One qubit and three modes with tilted and transverse coupling

With Pauli matrices X, Y, Z and untruncated oscillators a, b and c, in units of a's quantum,
H = 0.25Z + a†a + 1.5b†b + 2c†c + (0.8X + 0.4Z)(a + a†) + X(b + b†) + 0.6X(c + c†).
Bound the ground energy E from below, by sums of squares and by constraints on the ground state's moments.

Bounds are rounded outwards (lower ones down, upper ones up). Gaps and percentages come from the printed numbers, unless stated otherwise.

H is real. A Ritz state with up to 12 quanta gives E ≤ −1.65332847, which is S ≈ 1.40 below the uncoupled level at −0.250. Dropping the squares A†A with A = 0.8X + 0.4Z + a, 1.5A†A with A = (2/3)X + b and 2A†A with A = 0.3X + c leaves −247/150 + 0.25Z, so E ≥ −1.8967, a gap of 0.17 S.

Any other squares A†A may be dropped too, if what remains acts on the qubit alone. Letting A combine a, a†, b, b†, c, c† and qubit operators of the same symmetry gives −1.7655, closing 54% of that gap. Further terms in A, the best pair first, with the runners-up in brackets:
iYa and iYa†: −1.7059, 78% closed (in their place, the pair with iYb would reach about −1.7126 and that with Xa −1.7253).
Za and Za†: −1.6776, 90% closed (in their place, the pair with Zb would reach about −1.6872 and that with Xb −1.6891).
Zb and Zb†: −1.6722, 92% closed (in their place, the pair with Zc would reach about −1.6764 and that with Xa −1.6767).
iYb and iYb†: −1.6682, 94% closed (in their place, the pair with Xa would reach about −1.6702 and that with Zc −1.6703).

Pruned and rounded, such a certificate is H = R + Σ Qᵢⱼvᵢ†vⱼ, with Q positive semidefinite and given by its lower triangle:
v = (X, iY, Z, b, b†, c, iYa, iYa†, Za, Za†),
Q = [0.964; −0.125, 0.142; −0.214, −0.011, 0.544; 0.93, −0.05, 0.071, 1.47; 0.07, −0.05, −0.071, 0, 0.03; 0.6, 0, 0, 0, 0, 2; −0.333, −0.03, 0.707, −0.009, −0.086, 0, 0.937; −0.067, 0.032, −0.019, −0.086, −0.009, 0, −0.023, 0.013; −0.026, 0.056, −0.001, 0.021, −0.021, 0, −0.011, 0.011, 0.025; −0.026, 0.056, −0.001, 0.021, −0.021, 0, −0.011, 0.011, 0.023, 0.025].
Expanding reproduces H's terms with oscillators, for example:
Xa: 0.056 + 0.056 + 0.707 − 0.019 = 0.8
Za: 0.333 + 0.067 = 0.4
Xb: 0.93 + 0.07 = 1
Xc: 0.6
a†a: 0.937 + 0.013 + 0.025 + 0.025 = 1
b†b: 1.47 + 0.03 = 1.5
c†c: 2
a: −0.03 + 0.032 − 0.001 − 0.001 = 0
iYa: 0.026 − 0.026 = 0
iYb: 0.05 − 0.05 = 0
What remains is R = −1.718, so E ≥ −1.718. This short version closes 73% of the first gap.

Allowing every A that is linear in the oscillators is the same as minimizing ⟨H⟩ over moments of degree 2 with all ⟨A†A⟩ ≥ 0, and gives −1.6667. An eigenstate also has ⟨[H, O]⟩ = 0, which that optimum violates. Of the most violated cases, these four gain most, with shares from unrounded bounds:
[H, Xa] = −0.8 + 0.4iY − Xa + 0.5iYa + 0.8i(Ya² + Ya†a) has the mean 0.027. Imposed alone, it closes 3.0% of what is left.
[H, Za] = −0.4 − 0.8iY − Za − 1.6i(Ya² + Ya†a) − 2i(Yab + Yb†a) − 1.2i(Yac + Yc†a) has the mean 0.046. Imposed alone, it closes 2.2% of what is left.
[H, Xb] = −1 − 1.5Xb + 0.5iYb + 0.8i(Yab + Ya†b) has the mean 0.025. Imposed alone, it closes 2.2% of what is left.
[H, Zb] = −iY − 1.5Zb − 1.6i(Yab + Ya†b) − 2i(Yb² + Yb†b) − 1.2i(Ybc + Yc†b) has the mean 0.036. Imposed alone, it closes 1.3% of what is left.
A ground state has ⟨O†[H, O]⟩ ≥ 0 as well, since O cannot lower its energy. The cases that limit the fourth moments are
O = a²: ⟨1.6Xa†²a + 0.8Za†²a + 2a†²a²⟩ ≤ 0.
O = ab: ⟨Xa†b†a + 0.8Xa†b†b + 0.4Za†b†b + 2.5a†b†ab⟩ ≤ 0.
O = ac: ⟨0.6Xa†c†a + 0.8Xa†c†c + 0.4Za†c†c + 3a†c†ac⟩ ≤ 0.
O = b²: ⟨2Xb†²b + 3b†²b²⟩ ≤ 0.
O = bc: ⟨0.6Xb†c†b + Xb†c†c + 3.5b†c†bc⟩ ≤ 0.
O = c²: ⟨1.2Xc†²c + 4c†²c²⟩ ≤ 0.

In the table O runs over the products whose commutator fits the degree, and ⟨Oᵢ†[H, Oⱼ]⟩ is a positive matrix.
constraints | moments | lower bound | gap/S | time
degree 2: squares | 59 | −1.6667 | 0.0096 | 20 ms
and [H, O] | 59 | −1.6589 | 0.0040 | 20 ms
and O†[H, O] | 59 | −1.6589 | 0.0040 | 40 ms
degree 4: squares alone | 429 | −1.6667 | 0.0096 | 0.4 s
and O†[H, O] for O = a², ab, ac, b², bc, c² | 429 | −1.6549 | 0.0011 | 0.3 s
and [H, O] | 429 | −1.65349 | 1.2e-4 | 0.4 s
and O†[H, O] | 429 | −1.65332901 | 3.9e-7 | 0.8 s
Squares of degree 4 alone gain nothing, as their quartic terms cannot cancel. The solver's residuals are bounded with the ground state's ‖aᵏψ‖ ≤ 1.2ᵏ, ‖bᵏψ‖ ≤ (2/3)ᵏ and ‖cᵏψ‖ ≤ 0.3ᵏ, which follow from taking those powers for O. Maximizing ⟨H⟩ under the last row's constraints gives E ≤ −1.65240 with no trial state.

With ⟨H⟩ held below the Ritz bound, the sixth row encloses these moments of the equal mixture of ground states:
moment | first row's optimum (uncertified) | proved
⟨Z⟩ | −0.376 | [−0.353, −0.348]
⟨Xa⟩ | −0.800 | [−0.808, −0.802]
⟨Za⟩ | −0.295 | [−0.305, −0.300]
⟨Xb⟩ | −0.603 | [−0.599, −0.597]
⟨Xc⟩ | −0.274 | [−0.2722, −0.2718]
⟨a²⟩ | 0.758 | [0.762, 0.768]
⟨a†a⟩ | 0.740 | [0.748, 0.759]
⟨b†b⟩ | 0.387 | [0.382, 0.386]
⟨c†c⟩ | 0.079 | [0.0784, 0.0788]